Solvable potentials from below for a Morse-like well

A particle on the line has H = −d²/dx² + V with V = e^(−3x) − 10e^(−2x) (ħ²/2m = 1). E₀ < E₁ < … are its levels. Bound the first levels from below, each by its own solvable potential, and enclose the spacing E₁ − E₀.

Bounds are rounded outwards (lower ones down, upper ones up). Percentages and bounds on E₁ − E₀ come from the rounded numbers as printed.

Put y = e^(−x) > 0, so that y′ = −y and V = y³ − 10y².

By the min–max principle, V ≥ V₀ + C everywhere puts each level at least C above the matching level of V₀. The best V₀ can differ for each n.

Level n = 0. The Morse potential V₀ = 25y²/9 − 355y/9 has levels eₙ = −(34/3 − n)² for n < 34/3, and a continuum from 0. Since
  V − V₀ + 71/8 = y³ − 115y²/9 + 355y/9 + 71/8 = (y − 13/2)²(y + 23/144) + (1/16)(y − 35/6)² ≥ 0
min–max gives E₀ ≥ −1156/9 − 71/8 = −9887/72.

Level n = 1. The Morse potential V₀ = 4y² − 48y has levels eₙ = −(23/2 − n)² for n < 23/2, and a continuum from 0. Since
  V − V₀ + 15/2 = y³ − 14y² + 48y + 15/2 = y(y − 71/10)² + (1/5)(y − 241/40)² + 1919/8000 ≥ 0
min–max gives E₁ ≥ −441/4 − 15/2 = −471/4.

Level n = 2. With the same comparison to V₀ = 4y² − 48y, min–max gives E₂ ≥ −361/4 − 15/2 = −391/4.

Upper bounds. The eigenvalues of H on any two-dimensional subspace, its Ritz values, lie above E₀ and E₁ in turn. Take φ = y¹⁷ e^(−3y) and the orthogonal χ = (y − 17/3)φ. Matrix elements are taken as (g, Hh) = ∫(g′h′ + Vgh). Averaging over the normalized φ², ⟨yⁿ⁺¹⟩/⟨yⁿ⟩ = (n + 34)/6, so ⟨y⟩ = 17/3, ⟨y²⟩ = 595/18, ⟨y³⟩ = 595/3, ⟨y⁴⟩ = 22015/18 and ⟨y⁵⟩ = 418285/54. Then
  (φ, Hφ) = ⟨y³ − y² − 102y + 289⟩ = 595/3 − 595/18 − 578 + 289 = −2227/18
  (φ, Hχ) = ⟨y⁴ − 20y³/3 − 298y²/3 + 884y − 4913/3⟩ = 22015/18 − 11900/9 − 88655/27 + 15028/3 − 4913/3 = −595/54
  (χ, Hχ) = ⟨y⁵ − 37y⁴/3 − 581y³/9 + 13337y²/9 − 20230y/3 + 83521/9⟩ = 418285/54 − 814555/54 − 345695/27 + 7935515/162 − 343910/9 + 83521/9 = −14467/162
  ‖χ‖² = ⟨y² − 34y/3 + 289/9⟩ = 595/18 − 578/9 + 289/9 = 17/18
The Ritz values solve (E + 2227/18)(E + 851/9) = 20825/162, so E₀ ≤ −2297/18 < −127.6 and E₁ ≤ −272/3 < −90.6.

So −137.4 ≤ E₀ ≤ −127.6 and −117.8 ≤ E₁ ≤ −90.6, which gives 9.8 ≤ E₁ − E₀ ≤ 46.8. Numerically (not certified) the levels are −127.79, −91.35 and −60.72, so the lower bounds −137.4, −117.8 and −97.8 miss by 26%, 73% and 102% of the first spacing.